Raising a lower bound a few operators at a time: one C=C bond and one lone pair of thioketene with its C1–C2–S angle at 140°

Thioketene (C₂H₂S, SMILES C=C=S, with its heavy atoms numbered from the left), with its C1–C2–S angle set to 140°. Bond lengths in Å: C1–C2 1.29. We keep 6 electrons in 5 localized RHF/6-31G orbitals, and freeze the other 24. Filled in the mean field: 1 = σ(C1–C2), 2 = π(C1–C2), 3 = p(S). Empty: 4 = π*(C1–C2), 5 = σ*(C1–C2).

Let a_p and b_p remove an up and a down electron from orbital p, and E_pq = a_p†a_q + b_p†b_q. Then H = Σ h_pq E_pq + ½ Σ (pq|rs) (E_pq E_rs − δ_qr E_ps) is defined by these rounded integrals, with h_pq = h_qp and (pq|rs) = (qp|rs) = (rs|pq). Any others are set to zero. That can drop small repulsion integrals, apart from their mean field, which we add to h. With that and the rounding, this H is only a model of the active space. Energies are in millihartree.
h11 = −3227, h22 = −2369, h33 = −1822, h44 = −2061, h55 = −1828, h15 = 69, h23 = −117, h24 = 125, h34 = 168
(11|11) = 760, (11|22) = 526, (11|33) = 250, (11|44) = 510, (11|55) = 689, (22|22) = 467, (22|33) = 244, (22|44) = 461, (22|55) = 513, (33|33) = 448, (33|44) = 275, (33|55) = 248, (44|44) = 479, (44|55) = 516, (55|55) = 680
(12|12) = 70, (14|14) = 27, (15|15) = 142, (23|23) = 12, (24|24) = 135, (25|25) = 30, (34|34) = 36, (35|35) = 2, (45|45) = 42
(11|15) = −17, (11|23) = 4, (11|24) = −20, (11|34) = −71, (22|23) = 2, (22|34) = −63, (33|15) = −26, (33|23) = 17, (33|24) = −48, (33|34) = 56, (44|15) = −14, (44|23) = 7, (44|24) = −18, (44|34) = −57, (55|15) = 6, (55|34) = −73
(12|14) = −10, (12|35) = −10, (12|45) = 50, (13|14) = −6, (13|25) = −6, (14|25) = 27, (14|45) = −8, (15|23) = −27, (15|24) = 106, (15|34) = −4, (23|24) = −37, (24|34) = −7, (35|45) = −9

E₀ is the lowest energy of this finite-basis H for N↑ = 3 up and N↓ = 3 down electrons. Write u_p = a_p†a_p and d_p = b_p†b_p for the occupations. ⟨H⟩ is linear in the moments, the expectation values of normal-ordered products, which make up the reduced density matrices (RDMs). As H is real, we can take the state to be real, so that a product and its adjoint have the same moment. We also average every state over exchanging up and down, so that ⟨d1⟩ = ⟨u1⟩ and so on. Minimizing ⟨H⟩ over all values of the moments that meet a chosen set of necessary conditions is a semidefinite program, and gives a lower bound (the variational 2-RDM method, or bootstrap).

The N-representability conditions that we impose are:
- Sum rules: ⟨(N↑ − 3)X⟩ = ⟨(N↓ − 3)X⟩ = 0, where X is 1, a_p†a_q or b_p†b_q.
- Box bounds: a product of occupations has a moment between 0 and 1, and any other moment is within ±0.5.
- ⟨A†A⟩ ≥ 0 for each single operator A that is a product of one or two creators or annihilators.
- The square O†O has ⟨O†O⟩ ≥ 0 for every real combination O of the operators in a chosen basis, so that their moment matrix ⟨A†B⟩ is positive semidefinite. It has a block for each way of changing N↑ and N↓, up to exchanging them: a†a (with b†b and 1), a†b, aa, ba, a†a†, a†b†, a and a†. Complete blocks give the P (pair), Q (hole pair) and G (particle–hole) conditions.

This H is small enough to diagonalize, so we do that first. To make a trial state, we take the main kets of the exact lowest state, and optimize and round their amplitudes. This trial state, which we don't normalize, gives an upper bound. In its kets, pq creates the singlet pair a_p†b_q† + a_q†b_p†, and pp creates a_p†b_p†.
ψ = 500|11 22 33⟩ − 85|11 33 44⟩ − 24|22 33 55⟩ − 15|11 22 44⟩ − 14|11 23 44⟩ − 13|15 24 33⟩ + 11|12 33 45⟩ − 7|11 33 55⟩ + 7|33 44 55⟩ + 6|11 22 34⟩ − 6|22 33 44⟩ − 5|11 24 33⟩
Its energy is U ≈ −9292.879, and its correlation energy, counted from its first ket, is 48. The orbitals hold 1.99, 1.94, 2.00, 0.07 and 0.01 electrons, each rounded separately. By the gap we mean U minus the lower bound, and by a gain or loss a rise or fall of the lower bound. We also solve with complete blocks beforehand, and use that bound and E₀ to judge our progress and decide when to stop.

We start with the operators that come nearest to annihilating ψ, those whose ⟨A†A⟩ in ψ is under 0.1 times its average over all states with this number and spin:
Block a†a: a1†a2, a1†a3, a1†a4, a1†a5, a2†a5, a3†a1, a3†a2, a3†a4, a3†a5, u4, a4†a5, u5, b1†b2, b1†b3, b1†b4, b1†b5, b2†b5, b3†b1, b3†b2, b3†b4, b3†b5, d4, b4†b5, d5
Block a†b: all but a2†b1, a2†b3, a2†b4, a4†b1, a4†b2, a4†b3, a5†b1, a5†b2, a5†b3 and a5†b4
Block aa: a5a1, a4a2, a5a2, a5a3, a5a4
Block ba: all but b1a1, b2a1, b3a1, b1a2, b2a2, b3a2, b1a3, b2a3 and b3a3
Block a†a†: all but a2†a5† and a4†a5†
Block a†b†: all but a2†b2†, a2†b5†, a4†b4†, a4†b5†, a5†b2†, a5†b4† and a5†b5†
Block a: a4, a5
Block a†: a1†, a2†, a3†
The bound is then −10451.

At each step we look for single operators or small groups that would rule out the current minimizer, and shortlist them, mainly by cheap estimates that use ψ. We try each candidate by solving again, and keep the one that raises the bound most per operator. Those that we show or work through are picked afterwards: the winner, and a sample that favours large gains and violations. Choices are made before rounding, and ties or very near ties are broken arbitrarily. Gains, losses and computed bounds follow from the rounded gaps, so a very small gain or loss shows as zero. Moments, matrix entries, weights and other diagnostics are each rounded from unrounded values, so they can disagree in the last digits, or show as zero when small. Numbers are computed in floating point unless they are called proved. Proved bounds are rounded outwards, and the windows between them come from the printed numbers, as do percentages. By the minimizer we mean the optimal moments, taken near their analytic centre if they aren't unique.

In tables, O combines the new operators, and perhaps some already in the basis, so that its square has a negative average at the minimizer.

Steps 1 to 7, showing only what we keep:
step | gap | add | O | ⟨O†O⟩ | in ψ | gain
1 | 1158 | a4†a2 | a1†a5 + a3†a2 + 0.7 a4†a2 | −0.91 | 0.43 | 339
2 | 819 | b2†b4 | a3†a2 − b2†b4 | −1.0 | 0.03 | 301
3 | 518 | a5†a1 | a3†a4 + b3†b4 − 0.7 a5†a1 | −0.91 | 0.49 | 232
4 | 285.8 | a2†a1 | a2†a1 − b3†b5 | −0.95 | 0.031 | 94.0
5 | 191.8 | b5†b2 | a2†a5 + 0.4 b5†b2 | −0.25 | 0.14 | 75.7
6 | 116.1 | a4†b4† | a1†b1† + 0.5 a4†b4† | −0.29 | 0.23 | 58.1
7 | 58.0 | a2†b2† | a2†b2† + a3†b3† | −1.0 | 0.04 | 24.2

The dual solution is a certificate: it writes ⟨H⟩ as the bound plus nonnegative terms, such as weighted squares. A term's slack is its value in ψ, so the slacks add up to the gap and show where the bound, or ψ, falls short. In a tight certificate, an operator's square can therefore have a large weight only if the operator nearly annihilates ψ. A certificate's split into squares isn't unique, so squares that we quote in different places can come from different splits. If a square averages to −v at the minimizer, forcing it up to zero should raise the bound by about kv²/2, where k is its stiffness. A new operator often gains more than that, since it allows other squares too. One extra solve gives the stiffness of every square: 1/k = gᵀ(∇²Φ)⁻¹g, where g is the gradient of that average with respect to the independent moments, and Φ = −μ Σ log det is the interior-point solver's barrier, summed over the blocks and scalar inequalities, at the central path's point with μ = gap/200.

Step 8. The gap is 33.8. We try 27 candidates, and show 9.
Terms with most slack, taking at most one from each block: the square of b1†b5 + 0.58 b2†b4 + 0.47 a1†a5 − 0.34 b3†b2 + … with weight 780 has 10.
(a) The minimizer has ⟨a3†b3†b5a5⟩ = −0.5 (0.00 in ψ; coefficient 4 in ⟨H⟩, counting every term with this moment), ⟨u3⟩ = 0.99, ⟨u5⟩ = 0.02, ⟨u3d3⟩ = 0.99 and ⟨u5d5⟩ = 0.01. For O = a3†b3† + 0.4 a5†b5†,
⟨O†O⟩ = [1 − 2⟨u3⟩ + ⟨u3d3⟩] + 0.16[1 − 2⟨u5⟩ + ⟨u5d5⟩] + 0.8⟨a3†b3†b5a5⟩ = 0.01 + 0.16 − 0.40 = −0.23, against 0.16 in ψ.
Adding a5†b5† would give the enlarged matrix the lowest eigenvalue −0.22, whose eigenvector's square has stiffness 210, which suggests a gain of 5.1. It gains 5.3.
(b) For O = b5a5 + 0.4 b3a3,
⟨O†O⟩ = ⟨u5d5⟩ + 0.16⟨u3d3⟩ + 0.8⟨a3†b3†b5a5⟩ = 0.01 + 0.16 − 0.40 = −0.23, against 0.16 in ψ.
Adding b3a3 would give eigenvalue −0.20 and stiffness 200, so we expect 4.0. It gains 2.1.
(c) The minimizer has ⟨a1†a2†a5a4⟩ = 0.11 (0.03 in ψ; coefficient −316 in ⟨H⟩) and ⟨a1†b1†b5a5⟩ = −0.11 (−0.05 in ψ; coefficient 284 in ⟨H⟩). For A = b1†b5, B = a4†a2, C = a5†a1 and D = b4†b2,
⟨A†A⟩ = ⟨u5⟩ − ⟨u1u5⟩ = 0.0170
⟨A†B⟩ = ⟨a1†b2†b4a5⟩ = −0.057, ⟨B†B⟩ = ⟨u2⟩ − ⟨u2u4⟩ = 0.95
⟨A†C⟩ = ⟨a1†b1†b5a5⟩ = −0.107, ⟨B†C⟩ = −⟨a1†a4†a5a2⟩ = 0.01, ⟨C†C⟩ = ⟨u1⟩ − ⟨u1u5⟩ = 0.98
⟨A†D⟩ = −⟨a1†a2†a5a4⟩ = −0.113, ⟨B†D⟩ = ⟨a2†b4†b2a4⟩ = −0.02, ⟨C†D⟩ = ⟨a1†b4†b2a5⟩ = 0.01, ⟨D†D⟩ = ⟨u2⟩ − ⟨u2u4⟩ = 0.95
So O = A + 0.1B + 0.1C + 0.1D has ⟨O†O⟩ = −0.010, against 0.011 in ψ.
Adding b4†b2 would give eigenvalue −0.016 and stiffness 85000, so we expect 11. It gains 13.0.
Gains from other candidates: a5†a4 → 1.6; b2†b1 → 1.2; a5†b2 → 0.4; a5†b3 → 2.0; a2†b5† → 2.1; a4†b5† → 3.4.
We keep b4†b2, which moves an electron from π(C1–C2) to π*(C1–C2).

Step 9. The gap is 20.81. We try 24 candidates, and show 6.
The off-diagonal moments that lower the minimizer's energy most, relative to ψ, are ⟨a1†a2†a5a4⟩ = 0.06 (0.03 in ψ; coefficient −316 in ⟨H⟩), ⟨a1†b1†b5a5⟩ = −0.079 (−0.048 in ψ; coefficient 284 in ⟨H⟩), ⟨a1†b3†b2a5⟩ = 0.06 (0.00 in ψ; coefficient −108 in ⟨H⟩) and ⟨a1†b2†b5a4⟩ = −0.08 (−0.02 in ψ; coefficient 108 in ⟨H⟩).
The minimizer has ⟨a3†b3†b5a5⟩ = −0.5 (0.00 in ψ; coefficient 4 in ⟨H⟩), ⟨u3d3⟩ = 0.99 and ⟨u5d5⟩ = 0.01. For O = b5a5 + 0.4 b3a3,
⟨O†O⟩ = ⟨u5d5⟩ + 0.16⟨u3d3⟩ + 0.8⟨a3†b3†b5a5⟩ = 0.01 + 0.16 − 0.40 = −0.23, against 0.16 in ψ.
Adding b3a3 would give eigenvalue −0.21 and stiffness 320, so we expect 7.1. It gains 2.06.
Other candidates:
add | lowest eigenvector of the enlarged matrix | eigenvalue −v | eigenvector's square in ψ | k | kv²/2 | gain
a2†a4 | 0.7 a2†a4 + 0.4 b2†b4 + 0.4 b1†b5 − 0.3 b3†b2 + … | −0.013 | 0.0062 | 29000 | 2.5 | 4.50
b5†b1 | 0.7 b2†b4 + 0.6 a1†a5 − 0.3 a3†a2 + 0.1 b5†b1 + … | −0.010 | 0.0058 | 50000 | 2.5 | 3.98
a5†b3 | 0.9 a3†b5 − 0.4 a5†b3 − 0.1 a1†b2 − 0.05 a1†b4 + … | −0.21 | 0.15 | 320 | 7.1 | 2.10
b1a1 | 0.9 b5a5 + 0.5 b4a4 + 0.09 b1a1 − 0.07 b4a3 + … | −0.0081 | 0.011 | 48000 | 1.6 | 0.95
a5†b5† | 0.9 a3†b3† + 0.4 a5†b5† + 0.1 a1†b1† + 0.05 a4†b4† + … | −0.21 | 0.15 | 320 | 7.1 | 3.89
We keep a2†a4, which moves an electron from π*(C1–C2) to π(C1–C2). To see why a2†a4 and b4†b2 go together, note that a2†a4|11 33 44⟩ = b4†b2|11 22 33⟩. These kets have amplitudes −85 and 500 in ψ, so they cancel in a2†a4 + 0.17 b4†b2. Its square averages to 0.0038 in ψ, against 0.032 for a2†a4 alone. The new certificate has a2†a4 in the square of b1†b5 + 0.61 b2†b4 − 0.55 b3†b2 + 0.5 a2†a4 + …, with weight 508.

Step 10. The gap is 16.31. We try 24 candidates, and show 9.
Slack in each block or other part of the certificate, leaving out any that rounds to zero: box bounds 2.0, a†a 10.0, a†b 1.1, ba 1.2, a†a† 0.2, a†b† 1.8.
(a) The minimizer has ⟨a3†b3†b5a5⟩ = −0.5 (0.00 in ψ; coefficient 4 in ⟨H⟩), ⟨u3⟩ = 0.99, ⟨u5⟩ = 0.01 and ⟨u3u5⟩ = 0.01. For O = b3†b5 + 0.4 a5†a3,
⟨O†O⟩ = [⟨u5⟩ − ⟨u3u5⟩] + 0.16[⟨u3⟩ − ⟨u3u5⟩] + 0.8⟨a3†b3†b5a5⟩ = 0.00 + 0.16 − 0.40 = −0.24, against 0.16 in ψ.
Adding a5†a3 would give eigenvalue −0.21 and stiffness 400, so we expect 8.8. It gains 2.22.
(b) The minimizer has ⟨u3d3⟩ = 0.99 and ⟨u5d5⟩ = 0.01. For O = a3†b3† + 0.4 a5†b5†,
⟨O†O⟩ = [1 − 2⟨u3⟩ + ⟨u3d3⟩] + 0.16[1 − 2⟨u5⟩ + ⟨u5d5⟩] + 0.8⟨a3†b3†b5a5⟩ = 0.01 + 0.16 − 0.40 = −0.23, against 0.16 in ψ.
Adding a5†b5† would give eigenvalue −0.21 and stiffness 410, so we expect 9.0. It gains 3.06.
Gains from other candidates: a4†a3 → 0.96; a5†a4 → 1.51; b2†b3 → 2.01; a5†b3 → 2.05; b2a2 → 0.95; b3a3 → 2.06; a2†b5† → 2.27.
We keep a5†b5†, which puts a pair into σ*(C1–C2). Note that a1†b1†|22 33 55⟩ = a5†b5†|11 22 33⟩. These kets have amplitudes −24 and 500 in ψ, so they cancel in a1†b1† + 0.048 a5†b5†. Its square averages to 0.00018 in ψ, against 0.0025 for a1†b1† alone.

Step 11. The gap is 13.25. We try 25 candidates, and show 9.
The minimizer has ⟨a1†b3†b2a5⟩ = 0.056 (0.00 in ψ; coefficient −108 in ⟨H⟩), ⟨u3⟩ = 0.99, ⟨u5⟩ = 0.009, ⟨u1u5⟩ = 0.000 and ⟨u2u3⟩ = 0.95. For O = b1†b5 − 0.8 a2†a3,
⟨O†O⟩ = [⟨u5⟩ − ⟨u1u5⟩] + 0.64[⟨u3⟩ − ⟨u2u3⟩] − 1.6⟨a1†b3†b2a5⟩ = 0.009 + 0.026 − 0.090 = −0.055, against 0.026 in ψ.
Adding a2†a3 would give eigenvalue −0.042 and stiffness 1900, so we expect 1.7. It gains 2.52.
Other candidates:
add | eigenvector | −v | in ψ | k | kv²/2 | gain
1 | 0.6 b2†b4 + 0.6 a2†a4 − 0.3 b3†b2 + 0.08 + … | −0.0045 | 0.0078 | 20000 | 0.20 | 0.47
u1 | 0.7 b2†b4 + 0.6 a2†a4 − 0.3 b3†b2 + 0.08 u1 + … | −0.0048 | 0.0082 | 19000 | 0.22 | 0.50
u3 | 0.7 b2†b4 + 0.6 a2†a4 − 0.3 b3†b2 + 0.07 u3 + … | −0.0042 | 0.0075 | 20000 | 0.18 | 0.45
a5†a2 | 0.7 b1†b4 − 0.7 a1†a4 − 0.1 a2†a5 + 0.08 a5†a2 + … | −0.0042 | 0.0042 | 99000 | 0.87 | 0.98
a2†b1 | 0.8 a3†b5 + 0.6 a2†b1 + 0.2 a3†b1 + 0.1 a4†b5 + … | −0.043 | 0.0084 | 2000 | 1.8 | 2.28
b1a1 | 0.9 b5a5 + 0.3 b4a4 − 0.1 b4a3 + 0.07 b1a1 + … | −0.0043 | 0.0064 | 100000 | 0.92 | 0.50
a2†b5† | 0.8 a3†b1† − 0.6 a2†b5† − 0.2 a3†b5† + 0.08 a4†b1† + … | −0.044 | 0.0091 | 2000 | 1.9 | 2.38
a5†b2† | 0.8 a1†b3† − 0.6 a5†b2† − 0.2 a5†b3† + 0.08 a1†b4† + … | −0.044 | 0.0091 | 2000 | 1.9 | 2.38
We keep a2†a3, which moves an electron from p(S) to π(C1–C2). Since a2†a3 puts an electron into the nearly full π(C1–C2), it nearly annihilates ψ, and its square averages to only 0.032 there. The new certificate has a2†a3 in the square of b1†b5 + 0.3 b3†b2 − 0.29 b3†b4 − 0.09 a2†a3 + …, with weight 635.

Step 12. The gap is 10.73. We try 31 candidates, and show 6.
Slack by part: single operators 0.1, a†a 7.3, a†b 1.0, ba 1.1, a†a† 0.1, a†b† 1.1.
Terms with most slack: the square of b1†b5 + 0.35 b2†b4 + 0.23 a2†a4 + 0.12 a4†a2 + … with weight 1327 has 2.7; the square of b5a5 + 0.43 b4a4 + 0.09 b5a1 + 0.09 b1a5 + … with weight 91 has 1.0.
The minimizer has ⟨a2†b2†b4a4⟩ = −0.174 (−0.164 in ψ; coefficient 270 in ⟨H⟩) and ⟨a2†a4⟩ = −0.037 (−0.008 in ψ; coefficient 500 in ⟨H⟩). For A = b2†b4, B = a4†a2, C = a5†a1 and D = 1,
⟨A†A⟩ = ⟨u4⟩ − ⟨u2u4⟩ = 0.03542
⟨A†B⟩ = ⟨a2†b2†b4a4⟩ = −0.17441, ⟨B†B⟩ = ⟨u2⟩ − ⟨u2u4⟩ = 0.9608
⟨A†C⟩ = ⟨a1†b2†b4a5⟩ = −0.0503, ⟨B†C⟩ = −⟨a1†a4†a5a2⟩ = 0.012, ⟨C†C⟩ = ⟨u1⟩ − ⟨u1u5⟩ = 0.99
⟨A†D⟩ = ⟨a2†a4⟩ = −0.0366, ⟨B†D⟩ = ⟨a2†a4⟩ = −0.037, ⟨C†D⟩ = ⟨a1†a5⟩ = 0.007, ⟨D†D⟩ = 1
So O = A + 0.18B + 0.05C + 0.04D has ⟨O†O⟩ = −0.00041, against 0.0028 in ψ.
Adding the constant would give eigenvalue −0.0037 and stiffness 24000, so we expect 0.16. It gains 0.35.
Other candidates:
add | eigenvector | −v | in ψ | k | kv²/2 | gain
b4†b3 | 0.7 b1†b5 − 0.5 a3†a4 + 0.4 a2†a4 − 0.06 b4†b3 + … | −0.0026 | 0.0037 | 61000 | 0.21 | 0.52
b5†b1 | 0.5 b2†b4 + 0.5 a2†a4 + 0.4 a1†a5 + 0.08 b5†b1 + … | −0.0033 | 0.0036 | 140000 | 0.76 | 1.45
a5†b4 | 0.7 a4†b5 − 0.4 a5†b4 − 0.3 a1†b2 − 0.3 a3†b1 + … | −0.0039 | 0.0062 | 50000 | 0.38 | 0.45
b2a2 | 0.7 b4a4 + 0.6 b5a5 + 0.2 b2a2 + 0.1 b4a2 + … | −0.014 | 0.0034 | 12000 | 1.2 | 0.98
a4†b5† | 0.7 a1†b2† + 0.6 a2†b1† − 0.3 a3†b1† + 0.09 a4†b5† + … | −0.0067 | 0.0039 | 23000 | 0.52 | 1.21
We keep b5†b1, which moves an electron from σ(C1–C2) to σ*(C1–C2). Note that a1†a5|22 33 55⟩ = b5†b1|11 22 33⟩. These kets have amplitudes −24 and 500 in ψ, so they cancel in a1†a5 + 0.048 b5†b1. Its square averages to 0.0029 in ψ, against 0.0053 for a1†a5 alone.

Step 13. The gap is 9.28. We try 29 candidates, and show 10.
The minimizer has ⟨u1d2⟩ = 0.955 (0.965 in ψ) and ⟨a1†b2†b5a4⟩ = −0.06 (−0.02 in ψ; coefficient 108 in ⟨H⟩). For A = a2†b1†, B = a1†b2† and C = a5†b4†,
⟨A†A⟩ = 1 − ⟨u1⟩ − ⟨u2⟩ + ⟨u1d2⟩ = 0.000
⟨A†B⟩ = ⟨a1†b2†b1a2⟩ = 0.0001, ⟨B†B⟩ = 1 − ⟨u1⟩ − ⟨u2⟩ + ⟨u1d2⟩ = 0.000
⟨A†C⟩ = ⟨a1†b2†b5a4⟩ = −0.059, ⟨B†C⟩ = ⟨a1†b2†b4a5⟩ = −0.047, ⟨C†C⟩ = 1 − ⟨u4⟩ − ⟨u5⟩ + ⟨u4d5⟩ = 0.96
So O = A + 0.8B + 0.1C has ⟨O†O⟩ = −0.010, against 0.0058 in ψ.
Adding a5†b4† would give eigenvalue −0.0060 and stiffness 26000, so we expect 0.47. It gains 1.08.
Other candidates:
add | eigenvector | −v | in ψ | k | kv²/2 | gain
1 | 0.7 b2†b4 + 0.7 a2†a4 − 0.1 a1†a5 + 0.07 + … | −0.0045 | 0.0046 | 20000 | 0.20 | 0.37
a5†a4 | 0.6 b4†b5 + 0.6 a1†a2 + 0.4 a5†a4 − 0.2 b1†b4 + … | −0.0055 | 0.0041 | 53000 | 0.80 | 1.15
b4†b1 | 0.7 a2†a5 + 0.5 a1†a4 + 0.3 b3†b5 + 0.07 b4†b1 + … | −0.0039 | 0.0035 | 1600 | 0.01 | 1.11
b5†b4 | 0.7 a4†a5 + 0.5 b1†b2 + 0.4 b5†b4 + 0.2 a1†a2 + … | −0.0059 | 0.0044 | 46000 | 0.80 | 1.14
a5†b4 | 0.8 a4†b5 − 0.3 a3†b1 − 0.3 a5†b4 − 0.3 a1†b2 + … | −0.0026 | 0.0054 | 55000 | 0.19 | 0.27
b1a1 | 0.9 b5a5 + 0.3 b4a4 + 0.07 b1a1 − 0.05 b4a2 + … | −0.0053 | 0.0054 | 96000 | 1.3 | 0.74
b2a2 | 0.7 b4a4 + 0.7 b5a5 + 0.2 b2a2 + 0.1 b4a2 + … | −0.014 | 0.0036 | 12000 | 1.2 | 0.86
a2†a5†, a4†a5† | 0.8 a1†a4† − 0.4 a1†a3† + 0.3 a2†a5† + 0.08 a1†a2† + … | −0.00077 | 0.0017 | 120000 | 0.04 | 0.08
a4†b5†, a5†b4† | 0.7 a1†b2† + 0.7 a2†b1† − 0.1 a1†b3† − 0.1 a3†b1† + … | −0.012 | 0.0017 | 230 | 0.02 | 2.72
We keep a4†b5† and a5†b4†.

Step 14. The gap is 6.56. We try 29 candidates, and show 7.
add | eigenvector | −v | in ψ | k | kv²/2 | gain
a4†a3, b4†b3 | 0.4 b1†b5 + 0.4 a2†a4 + 0.4 b2†b4 + 0.4 a1†a5 + … | −0.0030 | 0.0023 | 66000 | 0.30 | 0.67
b5†b4 | 0.7 a4†a5 + 0.5 b1†b2 + 0.4 b5†b4 + 0.2 a2†a1 + … | −0.0055 | 0.0046 | 49000 | 0.74 | 0.91
a2†b4, a4†b2, a5†b1 | 0.8 a1†b5 + 0.6 a2†b4 + 0.1 a4†b4 − 0.1 a4†b2 + … | −0.0051 | 0.0011 | 15000 | 0.20 | 0.34
a5†b4 | 0.8 a4†b5 − 0.5 a1†b2 − 0.4 a5†b4 − 0.2 a3†b1 + … | −0.0047 | 0.0055 | 61000 | 0.67 | 0.67
b1a1 | 0.9 b5a5 + 0.3 b4a4 + 0.07 b1a1 − 0.04 b4a2 + … | −0.0043 | 0.0045 | 150000 | 1.4 | 0.70
b2a2 | 0.7 b5a5 + 0.7 b4a4 + 0.1 b2a2 + 0.08 b4a2 + … | −0.013 | 0.0035 | 16000 | 1.4 | 0.87
a5†b2† | 0.6 a1†b3† − 0.4 a5†b3† + 0.4 a1†b4† − 0.3 a5†b2† + … | −0.0010 | 0.00085 | 88000 | 0.04 | 0.11
We keep b5†b4, which moves an electron from π*(C1–C2) to σ*(C1–C2). Since b5†b4 takes an electron from the nearly empty π*(C1–C2), it nearly annihilates ψ, and its square averages to only 0.033 there. The new certificate has b5†b4 in the square of b1†b2 − 0.48 b4†b5 + 0.42 a4†a5 + 0.36 b5†b4 + …, with weight 255, and its cross terms with b5†b4 supply 77 of the coefficient 84 of ⟨a4†b4†b5a5⟩ in ⟨H⟩.

Step 15. The gap is 5.65. We try 30 candidates, and show 7.
Terms with most slack: the square of b1†b5 + 0.59 a1†a5 + 0.38 b2†b4 + 0.33 a2†a4 + … with weight 616 has 1.0; the square of a1†b1 + 0.81 a2†b2 + 0.59 a3†b3 + 0.39 a3†b4 + … with weight 173 has 0.5.
add | eigenvector | −v | in ψ | k | kv²/2 | gain
a4†a3 | 0.6 b3†b4 − 0.4 a1†a5 − 0.4 b1†b5 + 0.05 a4†a3 + … | −0.0016 | 0.0016 | 170000 | 0.22 | 0.50
d1 | 0.7 a2†a4 + 0.7 b2†b4 − 0.2 a1†a5 + 0.04 d1 + … | −0.0011 | 0.0018 | 94000 | 0.06 | 0.12
b2†b1 | 0.6 a4†a5 + 0.6 b4†b5 + 0.3 b2†b1 + 0.3 a2†a1 + … | −0.0020 | 0.00075 | 150000 | 0.30 | 0.20
a2†b1 | 0.8 a4†b5 + 0.4 a3†b5 + 0.3 a2†b1 − 0.2 a2†b5 + … | −0.0011 | 0.0017 | 98000 | 0.06 | 0.08
a2†b3 | 0.6 a1†b1 − 0.4 a3†b2 + 0.4 a2†b2 − 0.2 a2†b3 + … | −0.00029 | 0.0014 | 230000 | 0.01 | 0.03
b1a1, b2a2 | 0.9 b5a5 + 0.5 b4a4 + 0.1 b2a2 + 0.07 b4a2 + … | −0.0086 | 0.0010 | 17000 | 0.63 | 0.76
a2†b5†, a5†b2† | 0.6 a1†b4† − 0.6 a4†b1† + 0.3 a2†b5† − 0.3 a5†b2† + … | −0.0022 | 0.0011 | 60000 | 0.15 | 0.23
We keep a4†a3, which moves an electron from p(S) to π*(C1–C2).

Step 16. The gap is 5.15. We try 30 candidates, and show 9.
(a) The minimizer has ⟨d3a1†a5⟩ = 0.009 (0.001 in ψ; coefficient −104 in ⟨H⟩). For A = a1†b3†, B = a5†b3† and C = a5†b2†,
⟨A†A⟩ = 1 − ⟨u1⟩ − ⟨u3⟩ + ⟨u1d3⟩ = 0.00025
⟨A†B⟩ = −⟨a1†a5⟩ + ⟨d3a1†a5⟩ = 0.00050, ⟨B†B⟩ = 1 − ⟨u3⟩ − ⟨u5⟩ + ⟨u3d5⟩ = 0.0019
⟨A†C⟩ = ⟨a1†b3†b2a5⟩ = 0.0015, ⟨B†C⟩ = −⟨a2†a3⟩ + ⟨d5a2†a3⟩ = −0.0059, ⟨C†C⟩ = 1 − ⟨u2⟩ − ⟨u5⟩ + ⟨u2d5⟩ = 0.033
So O = A − 0.6B − 0.16C has ⟨O†O⟩ = −0.00043, against 0.00034 in ψ.
Adding a5†b2† would give eigenvalue −0.0010 and stiffness 95000, so we expect 0.05. It gains 0.08.
(b) The minimizer has ⟨a4†b4†b5a5⟩ = −0.0034 (0.003 in ψ; coefficient 84 in ⟨H⟩), ⟨a1†b1†b5a5⟩ = −0.064 (−0.048 in ψ; coefficient 284 in ⟨H⟩), ⟨u1d1⟩ = 0.99, ⟨u2d2⟩ = 0.96, ⟨u4d4⟩ = 0.035, ⟨u5d5⟩ = 0.0004, ⟨a1†b1†b2a2⟩ = 0.00, ⟨a1†b1†b4a4⟩ = −0.010, ⟨a2†b2†b4a4⟩ = −0.172 and ⟨a2†b2†b5a5⟩ = −0.023. For O = b5a5 + 0.6 b4a4 + 0.1 b1a1 + 0.1 b2a2,
⟨O†O⟩ = ⟨u5d5⟩ + 0.36⟨u4d4⟩ + 0.01⟨u1d1⟩ + 0.01⟨u2d2⟩ + 1.2⟨a4†b4†b5a5⟩ + 0.2⟨a1†b1†b5a5⟩ + 0.2⟨a2†b2†b5a5⟩ + 0.12⟨a1†b1†b4a4⟩ + 0.12⟨a2†b2†b4a4⟩ + 0.02⟨a1†b1†b2a2⟩ = 0.0325 (diagonal) − 0.0433 (cross terms) = −0.0108, against 0.0031 in ψ.
Adding b1a1 and b2a2 would give eigenvalue −0.0092 and stiffness 17000, so we expect 0.72. They gain 0.93, and separately they gain 0.47 and 0.33.
Gains from other candidates: u1 → 0.13; u2 → 0.12; d3 → 0.13; a2†b1 → 0.21; b1a1 → 0.47; b2a1 → 0.02; b2a2 → 0.33.
We keep b1a1, which takes a pair from σ(C1–C2). Note that b5a5|22 33 55⟩ = b1a1|11 22 33⟩. These kets have amplitudes −24 and 500 in ψ, so they cancel in b5a5 + 0.048 b1a1. Its square averages to 0.00023 in ψ, against 0.0026 for b5a5 alone. The new certificate has b1a1 in the square of b5a5 + 0.1 b4a4 + 0.07 b1a1 + …, with weight 165.

Step 17. The gap is 4.68. We try 29 candidates, and show 7.
Slack by part: single operators 0.01, a†a 2.82, a†b 0.36, ba 0.50, a†a† 0.16, a†b† 0.83.
add | eigenvector | −v | in ψ | k | kv²/2 | gain
d1 | 0.7 b2†b4 + 0.6 a2†a4 − 0.2 a1†a5 + 0.04 d1 + … | −0.0013 | 0.0014 | 90000 | 0.08 | 0.14
a2†b4, a4†b2, a5†b1 | 0.8 a1†b5 + 0.6 a2†b4 − 0.1 a4†b2 + 0.09 a4†b4 + … | −0.0053 | 0.0013 | 14000 | 0.20 | 0.34
a4†b2, a5†b1 | 0.9 a1†b5 − 0.3 a3†b4 + 0.2 a2†b2 + 0.1 a4†b4 + … | −0.0018 | 0.00074 | 120000 | 0.19 | 0.31
a4†b3 | 0.6 a3†b4 + 0.5 a2†b2 + 0.5 a1†b1 − 0.019 a4†b3 + … | −0.00014 | 0.0013 | 580000 | 0.01 | 0.02
b2a2 | 0.8 b5a5 + 0.6 b4a4 + 0.1 b2a2 + 0.06 b1a1 + … | −0.0057 | 0.0012 | 21000 | 0.34 | 0.46
a2†b5† | 0.6 a3†b5† − 0.6 a3†b1† − 0.3 a4†b1† + 0.3 a2†b5† + … | −0.0012 | 0.00064 | 94000 | 0.07 | 0.09
a5†b2† | 0.6 a5†b3† − 0.6 a1†b3† − 0.3 a1†b4† + 0.3 a5†b2† + … | −0.0012 | 0.00064 | 94000 | 0.07 | 0.09
We keep b2a2, which takes a pair from π(C1–C2). The new certificate has b2a2 in the square of b5a5 + 0.28 b4a4 + 0.07 b1a1 + 0.06 b2a2 + …, with weight 200, and its cross terms with b2a2 supply 24 of the coefficient 60 of ⟨a2†b2†b5a5⟩ in ⟨H⟩.

Steps 18 to 22, showing only what we keep:
step | gap | add | O | ⟨O†O⟩ | in ψ | gain
18 | 4.22 | b2†b1 | a4†a5 + b4†b5 + 0.5 a2†a1 + 0.5 b2†b1 | −0.0042 | 0.0017 | 0.33
19 | 3.89 | a2†b4, a4†b2, a5†b1 | a1†b5 + 0.9 a2†b4 − 0.2 a4†b2 − 0.1 a5†b1 | −0.016 | 0.0023 | 1.26
20 | 2.631 | u3 | a1†a5 + 0.8 b1†b5 − 0.5 a2†a4 − 0.4 b2†b4 − 0.05 u3 | −0.0017 | 0.0029 | 0.332
21 | 2.299 | u2, d1 | d5 − 0.9 u2 − 0.9 u4 + 0.9 d1 | −0.0037 | 0.0026 | 0.312
22 | 1.987 | b4†b1 | a3†a5 − 0.8 a1†a4 − 0.7 a2†a5 − 0.04 b4†b1 − 0.03 b5†b2 | −0.00064 | 0.0011 | 0.131

With 26 operators added, the bound is −9294.735 and the gap is 1.856. We stop here, because little is left to gain in this way.

To judge what completing one block would gain, we can add up kv²/2 over the negative eigenvectors that it would have at the last minimizer:
block | lowest eigenvalue | Σ kv²/2 | gain
a†a | −0.00074 | 0.11 | 0.197
a†b | −0.00090 | 0.078 | 0.099
aa | 0.0002 | 0 | 0.000
ba | −0.0015 | 0.11 | 0.145
a†a† | 0 | 0 | 0.000
a†b† | −0.00014 | 0.001 | 0.003
Completing every block, which gives all of P, Q and G, would leave a gap of 1.476. Adding the T1 and T2 conditions as well, ⟨O†O + OO†⟩ ≥ 0 for every cubic O, would leave 0.194.

Call an orbital full if it holds over 1.5 electrons in ψ, empty if under 0.5, and otherwise half-full. This is what the bound loses when a whole class of operators is taken out of the basis, leaving aside the constant and any linear operators:
takes electrons from | puts them into | operators | loss
full | full | 21 | 113.3
empty | full | 18 | 207.2
full | empty | 9 | 193.4
empty | empty | 10 | 4.37
empty, full | – | 16 | 0.096
empty, empty | – | 5 | 1.17
full, full | – | 2 | 1.16
– | full, full | 12 | 4.98
– | empty, full | 15 | 1.132
– | empty, empty | 4 | 4.61

A cheaper search takes the candidate with the highest score per operator at each step, without trying the others. Let −v be the lowest eigenvalue that the candidate's block would have at the minimizer, and s the average in ψ of that eigenvector's square. From the same start, each score picks up to 14 operators, and stops sooner if it finds no candidate that fits. These are its picks, and the gap after each:
By the violation v: a2†a1 → 922; a4†b4† → 843; a2†b2† → 651; a5†a1 → 457; b5†b2 → 261.3; a4†b5† → 95.5; a5†b5† → 82.6; a2†b1 → 76.8; a4†a2 and b2†b4 → 20.88; b2a2 → 19.63; b5†b1 → 13.71; a5†b4† → 11.32; b4†b2 → 6.35.
By the relative violation v/(v + s): a2†b2† → 1002; a2†b5† → 928; a2†a5† → 782; a4†b4† → 595; a4†b5† → 354; a4†b1 → 349; a5†b5† → 197.5; b2a2 → 196.0; a4†a1 → 76.0; a2†a3 → 75.9; a5†b4 → 75.4; a4†a2 → 54.4; b2†b4 → 35.7; b1a1 → 33.5.
By their product v²/(v + s): a2†b2† → 1002; a4†b4† → 815; a2†a1 → 651; a2†b5† → 595; a4†b5† → 355; a5†b5† → 200.1; a4†a5† → 78.6; a4†a2, a5†a1, b2†b4 and b5†b1 → 17.61; b2a2 → 16.33; a5†b4† → 11.44; b4†b2 → 6.37.
The search above left 6.56 after 14 operators.

The sum-of-squares certificate for the conditions that we chose, rounded to rational numbers and verified in exact arithmetic, proves E₀ ≥ −9294.736. These are some of its main squares:
weight | operator | slack
1130 | b1†b5 + 0.4 a1†a5 + 0.2 b2†b4 + 0.1 a4†a2 + … | 0.30
374 | a4†a5 + 0.47 a2†a1 + 0.46 b4†b5 − 0.33 b3†b5 + … | 0.30
313 | a1†b5 + 0.39 a2†b4 + 0.18 a3†b4 + 0.12 a3†b2 + … | 0.02
200 | a2†a4 + 0.93 b2†b4 + 0.78 a3†a4 − 0.51 b3†b4 + … | 0.26
191 | a1†b1† + 0.5 a2†b2† + 0.1 a4†b4† − 0.06 a3†b4† + … | 0.02
162 | d5 + 0.93 d1 − 0.65 u4 − 0.57 u2 + … | 0.15
Note that a2†b2†|11 33 44⟩ = a4†b4†|11 22 33⟩. These kets have amplitudes −85 and 500 in ψ, so they cancel in a2†b2† + 0.17 a4†b4†. Its square averages to 0.00023 in ψ, against 0.028 for a2†b2† alone.

With the trial state, we have proved −9294.736 ≤ E₀ ≤ −9292.878, a window of 1.858, or 3.9% of ψ's correlation energy. Our earlier diagonalization gave E₀ ≈ −9293.067, so the lower bound is off by 1.669 and the upper by 0.189.